The Hartree–Fock weight in 2,5-diketopiperazine, from energy moments

2,5-Diketopiperazine, C₄H₆N₂O₂, has the SMILES O=C1CNC(=O)CN1, whose order numbers its heavy atoms. The conformer taken has these (x, y, z) in Å and their images under (x, y) → (−x, −y): O1 (−0.05, −2.69, −0.23), C2 (−0.01, −1.47, −0.11), C3 (−1.28, −0.67, 0.13), N4 (−1.15, 0.75, −0.17), H on C3 (−1.59, −0.84, 1.17), H on C3 (−2.06, −1.10, −0.51), H on N4 (−1.99, 1.31, −0.29). Ĥ is the Coulomb Hamiltonian of 8 electrons (52 more are frozen) in 8 orbitals: 14b² 14a² 15a² 15b² of Hartree–Fock (RHF) in cc-pVDZ, and the span of their 4 most occupied MP2 natural virtuals. Its rounded integrals define a finite-basis problem, not the continuum one. Energies are in mEh, with totals counted from E(RHF) = −413.650 Eh. The Fock levels are 14b −439, 14a −439, 15a −412, 15b −394, 16a 370, 16b 390, 17a 834 and 17b 935. Percentages are uncertified weights of vectors in excitations i → a of the RHF determinant (only the largest are listed).

ψ is the lowest of 900 ¹A states (in C₂), with energy E₀. Bound w = |⟨Φ|ψ⟩|², for the RHF determinant Φ, from its Lanczos coefficients a_k (diagonal) and b_k, which encode its energy moments, and a sharp floor under the second level. Bounds are rounded outwards. Widths are taken from the printed bounds; other table entries, intermediate steps and diagnostics use unrounded values.

As exceptions, (V/D)², the share of the variance and the share of the slack come from the printed numbers.

The second ¹A level (43% 14a → 16a), rounded down, is β = 364. A verified Cholesky factorization of Ĥ − β plus a rank-one term proves that only ψ lies below it (this step needs the whole matrix, and is not timed below). So w is Φ's whole weight below 364. These are the heaviest excitations in ψ, each with the norm V and mean energy D of its part of ĤΦ, and the first-order weight (V/D)² (all uncertified):
excitation | coupling V | energy D | (V/D)² | weight in ψ
15a 15b → 16a 16b | 86 | 1374 | 0.0039 | 0.0051
14b 14a → 17a 17b | 103 | 2458 | 0.0018 | 0.0023
15b² → 16a² | 51 | 1090 | 0.0022 | 0.0019
14b 15b → 16a 17a | 73 | 1652 | 0.0020 | 0.0015
15b² → 16b² | 49 | 1130 | 0.0019 | 0.0015

Their V² make up 32% of the variance, b₁² = 299.73². With a₁ = 0, Cantelli's inequality gives w ≥ 364²/(364² + 299.73²) ≈ 0.595. Next, a₂ = 1792.87, so the Ritz values are 896.435 ∓ √(896.435² + 299.73²) = −48.78 and 1841.65. As E₀ is below the first, averaging (Ĥ − 1841.65)² in Φ gives w ≤ (299.73² + 1841.65²)/1890.43² ≈ 0.975 (Gauss). For the other side, the pivots of the Lanczos matrix minus β start from d₁ = −364, with d₂ = 1792.87 − 364 + 299.73²/364 = 1675.7. Closing the chain with a* = β + b₂²/d₂ = 364 + 494.24²/1675.7 = 509.8 makes β an eigenvalue, with the levels −62.9, 364 and 2001.5 (Gauss–Radau) and the lowest eigenvector (1, −0.2097, 0.1810). No spectrum with these moments has less weight below β (Chebyshev–Markov–Stieltjes), so w ≥ 1/(1 + 0.2097² + 0.1810²) ≈ 0.928.

Repeating this for 9 steps (3 ms to find a_k and b_k), the lowest levels also enclose E₀ (Lehmann, Ritz). The last column uses the uncertified w = 0.96728:
k | a_k | b_k | d_k | a* | E₀ ≥ | E₀ ≤ | w ≥ | w ≤ | width/(1 − w)
1 | 0 | 300 | −364 | 117 | −246.9 | 0 | 0.595 | 1 | 12
2 | 1793 | 494 | 1676 | 510 | −62.9 | −48.7 | 0.928 | 0.975 | 1.4
3 | 2446 | 1200 | 1936 | 1108 | −54.4 | −51.4 | 0.958 | 0.971 | 0.40
4 | 2584 | 1061 | 1476 | 1127 | −52.94 | −52.23 | 0.9646 | 0.9684 | 0.12
5 | 3352 | 1437 | 2225 | 1292 | −52.57 | −52.38 | 0.9666 | 0.9678 | 0.037
6 | 2823 | 1553 | 1531 | 1938 | −52.507 | −52.439 | 0.96705 | 0.96753 | 0.015
7 | 3346 | 1499 | 1408 | 1960 | −52.490 | −52.464 | 0.96717 | 0.96738 | 0.0064
8 | 3829 | 1517 | 1869 | 1596 | −52.4816 | −52.4734 | 0.967235 | 0.967313 | 0.0024
9 | 2950 | 757 | 1354 | 787 | −52.4780 | −52.4765 | 0.967270 | 0.967287 | 0.00052

At k = 3, 71% of the slack is in the lower bound, whose spectrum puts 0.016 at 364. The true second level has 1.1×10⁻⁵, and the heaviest excited levels have 0.0059 at 1021 (21% 15a 15b → 16a 16b), 0.0035 at 1543 (18% 14a 15a → 16a 17a) and 0.0076 at 1904 (14% 14b 14a → 17a 17b), uncertified. Lowering β to 156 or 31 would leave w ≥ 0.932 or 0.796. Knowing E₀ = −52.48 would give Eckart's w ≥ 364/416.48 ≈ 0.873, and Gordon's w ≤ 1/(1 + (52.48/299.73)²) ≈ 0.971, and then [0.9618, 0.9682] at k = 2, [0.9659, 0.9676] at k = 3 and [0.96701, 0.96739] at k = 4.